Three qubits on a chain with Heisenberg exchange, and two modes with longitudinal and transverse coupling

With Pauli matrices X, Y, Z and untruncated oscillators a and b, in units of a's quantum,
H = −0.5(X₁X₂ + Y₁Y₂ + Z₁Z₂ + X₂X₃ + Y₂Y₃ + Z₂Z₃) + a†a + b†b + 0.6(Z₁ − Z₂ + Z₃)(a + a†) + 0.3(X₁ + X₂ + X₃)(b + b†).
Bound the ground energy E from below, by sums of squares and by constraints on the ground state's moments.

Bounds are rounded outwards (lower ones down, upper ones up). Gaps and percentages come from the printed numbers, unless stated otherwise.

H is real and commutes with X₁X₂X₃(−1)^(a†a), Z₁Z₂Z₃(−1)^(b†b) and the relabelling (3 → 1, 1 → 3). A Ritz state with up to 20 quanta gives E ≤ −2.66954, which is S ≈ 1.67 below the uncoupled level at −1.000. Dropping the squares A†A with A = 0.6(Z₁ − Z₂ + Z₃) + a and A†A with A = 0.3(X₁ + X₂ + X₃) + b leaves −1.35 − 0.68(X₁X₂ + X₂X₃) − 0.5(Y₁Y₂ + Y₂Y₃) + 0.22(Z₁Z₂ + Z₂Z₃) − 0.18X₁X₃ − 0.72Z₁Z₃, so E ≥ −3.5751, a gap of 0.54 S.

Any other squares A†A may be dropped too, if what remains acts on the qubits alone. Letting A combine a, a†, b, b† and qubit operators of the same symmetry gives −2.9106, closing 73% of that gap. Further terms in A, the best pair first, with the runners-up in brackets:
iY₁Y₂Y₃b and iY₁Y₂Y₃b†: −2.8223, 83% closed (in their place, the pair with iY₁Y₂Y₃a would reach about −2.8223 and that with Z₁Z₃a −2.8385).
iY₂b and iY₂b†: −2.7851, 87% closed (in their place, the pair with Y₁Y₃a would reach about −2.7871 and that with iY₂a −2.7872).
(i(Y₁b + Y₃b)) and (i(Y₁b† + Y₃b†)): −2.7492, 91% closed (in their place, the pair with Z₁Z₃a would reach about −2.7591 and that with (X₁Z₃b + Z₁X₃b) −2.7811).
Z₁Z₃a and Z₁Z₃a†: −2.7002, 97% closed (in their place, the pair with X₁X₃a would reach about −2.7353 and that with (X₁Z₃b + Z₁X₃b) −2.7453).
(X₁Z₃b + Z₁X₃b) and (X₁Z₃b† + Z₁X₃b†): −2.6932, 97% closed (in their place, the pair with iZ₁Y₂Z₃b would reach about −2.6947 and that with iX₁Y₂X₃b −2.6956).

Pruned and rounded, such a certificate is H = R + Σ Qᵢⱼvᵢ†vⱼ, with Q positive semidefinite and given by its lower triangle:
v = (Z₁ + Z₃, Z₂, i(X₁Y₂ + Y₂X₃), i(Y₁X₂ + X₂Y₃), Y₁Y₂Z₃ + Z₁Y₂Y₃, Y₁Z₂Y₃, a, a†, iY₁Y₂Y₃b, iY₁Y₂Y₃b†),
Q = [0.385; −0.336, 0.479; 0.057, −0.138, 0.06; −0.158, 0.152, −0.056, 0.169; −0.027, 0.076, −0.063, 0.142, 0.198; −0.014, −0.038, 0.016, 0.015, 0.046, 0.118; 0.53, −0.479, 0.055, −0.1, 0.088, −0.049, 0.901; 0.07, −0.121, 0.055, −0.1, −0.088, 0.049, 0, 0.099; 0.002, −0.012, −0.023, 0.07, 0.217, 0.31, −0.057, 0.086, 0.946; −0.002, 0.012, −0.023, 0.07, 0.083, −0.01, 0.086, −0.057, 0, 0.052].
v = (b),
Q = [0.002].
Expanding reproduces H's terms with oscillators, for example:
Z₁a: 0.53 + 0.07 = 0.6
Z₂a: −0.479 − 0.121 = −0.6
X₁b: 0.217 + 0.083 = 0.3
X₂b: 0.31 − 0.01 = 0.3
a†a: 0.901 + 0.099 = 1
b†b: 0.946 + 0.052 + 0.002 = 1
iX₁Y₂a: −0.055 + 0.055 = 0
iY₁X₂a: 0.1 − 0.1 = 0
iY₁Z₂b: 0.07 − 0.07 = 0
iY₁Z₃b: −0.023 + 0.023 = 0
What remains is R = −2.372 + 0.002(Y₁Y₂ + Y₂Y₃) − 0.516X₁X₃ − 0.514Y₁Y₃ − 0.518Z₁Z₃, whose lowest eigenvalue gives E ≥ −2.892. This short version closes 75% of the first gap.

Allowing every A that is linear in the oscillators is the same as minimizing ⟨H⟩ over moments of degree 2 with all ⟨A†A⟩ ≥ 0, and gives −2.6828. An eigenstate also has ⟨[H, O]⟩ = 0, which that optimum violates. Of the most violated cases, these four gain most, with shares from unrounded bounds:
[H, X₁X₂Z₃a] = −0.6X₁X₂ − 0.6i(X₁Y₂Z₃ − Y₁X₂Z₃) − i(X₁Y₂a − X₁Y₃a) − X₁X₂Z₃a − 1.2i(X₁Y₂Z₃a² + X₁Y₂Z₃a†a − Y₁X₂Z₃a² − Y₁X₂Z₃a†a) − 0.6i(X₁X₂Y₃ab + X₁X₂Y₃b†a) has the mean 0.078. Imposed alone, it closes 4.5% of what is left.
[H, X₁b] = −0.3 − 0.3(X₁X₂ + X₁X₃) − X₁b − i(Y₁Z₂b − Z₁Y₂b) + 1.2i(Y₁ab + Y₁a†b) has the mean 0.036. Imposed alone, it closes 3.8% of what is left.
[H, X₁Z₂Z₃b] = −0.3Z₂Z₃ − 0.3i(X₁Y₂Z₃ + X₁Z₂Y₃) − i(Y₁Z₃b − Y₂Z₃b) − X₁Z₂Z₃b + 1.2i(Y₁Z₂Z₃ab + Y₁Z₂Z₃a†b) − 0.6i(X₁Y₂Z₃b² + X₁Y₂Z₃b†b + X₁Z₂Y₃b² + X₁Z₂Y₃b†b) has the mean −0.054. Imposed alone, it closes 3.6% of what is left.
[H, iY₁Z₂b] = 0.3(Y₁Y₂ − Z₁Z₂) − 0.3iY₁Z₂X₃ − X₁b + X₂b − iY₁Z₂b + Y₁X₂Y₃b − Y₁Y₂X₃b + 1.2(X₁Z₂ab + X₁Z₂a†b) + 0.6(Y₁Y₂b² + Y₁Y₂b†b − Z₁Z₂b² − Z₁Z₂b†b) has the mean −0.059. Imposed alone, it closes 3.0% of what is left.
A ground state has ⟨O†[H, O]⟩ ≥ 0 as well, since O cannot lower its energy. The cases that limit the fourth moments are
O = a²: ⟨1.2(Z₁a†²a − Z₂a†²a + Z₃a†²a) + 2a†²a²⟩ ≤ 0.
O = ab: ⟨0.3(X₁a†b†a + X₂a†b†a + X₃a†b†a) + 0.6(Z₁a†b†b − Z₂a†b†b + Z₃a†b†b) + 2a†b†ab⟩ ≤ 0.
O = b²: ⟨0.6(X₁b†²b + X₂b†²b + X₃b†²b) + 2b†²b²⟩ ≤ 0.

In the table O runs over the products whose commutator fits the degree, and ⟨Oᵢ†[H, Oⱼ]⟩ is a positive matrix. A row keeps the bound from a subset of its constraints if that came out higher.
constraints | moments | lower bound | gap/S | time
degree 2: squares | 80 | −2.6828 | 0.0079 | 20 ms
and [H, O] | 80 | −2.6790 | 0.0057 | 20 ms
and O†[H, O] | 80 | −2.6790 | 0.0057 | 50 ms
degree 4: squares alone | 361 | −2.6828 | 0.0079 | 0.5 s
and O†[H, O] for O = a², ab, b² | 361 | −2.6768 | 0.0043 | 0.5 s
and [H, O] | 361 | −2.6717 | 0.0013 | 0.6 s
and O†[H, O] | 361 | −2.6717* | 0.0013 | 4 s
*Proved, but the solver was too inaccurate to tell whether these constraints give more.
Squares of degree 4 alone gain nothing, as their quartic terms cannot cancel. The solver's residuals are bounded with the ground state's ‖aᵏψ‖ ≤ 1.8ᵏ and ‖bᵏψ‖ ≤ 0.9ᵏ, which follow from taking those powers for O. Maximizing ⟨H⟩ under the last row's constraints gives E ≤ −2.6630 with no trial state.

With ⟨H⟩ held below the Ritz bound, the sixth row encloses these moments of the equal mixture of ground states:
moment | first row's optimum (uncertified) | proved
⟨X₁X₂⟩ | 0.382 | [0.36, 0.39]
⟨Y₁Y₂⟩ | 0.259 | [0.259, 0.268]
⟨Z₁Z₂⟩ | −0.837 | [−0.86, −0.82]
⟨Z₁a⟩ | −1.418 | [−1.47, −1.40]
⟨Z₂a⟩ | 1.321 | [1.30, 1.37]
⟨X₁b⟩ | −0.207 | [−0.21, −0.17]
⟨X₂b⟩ | −0.249 | [−0.26, −0.22]
⟨a²⟩ | 2.495 | [2.46, 2.58]
⟨a†a⟩ | 2.397 | [2.37, 2.52]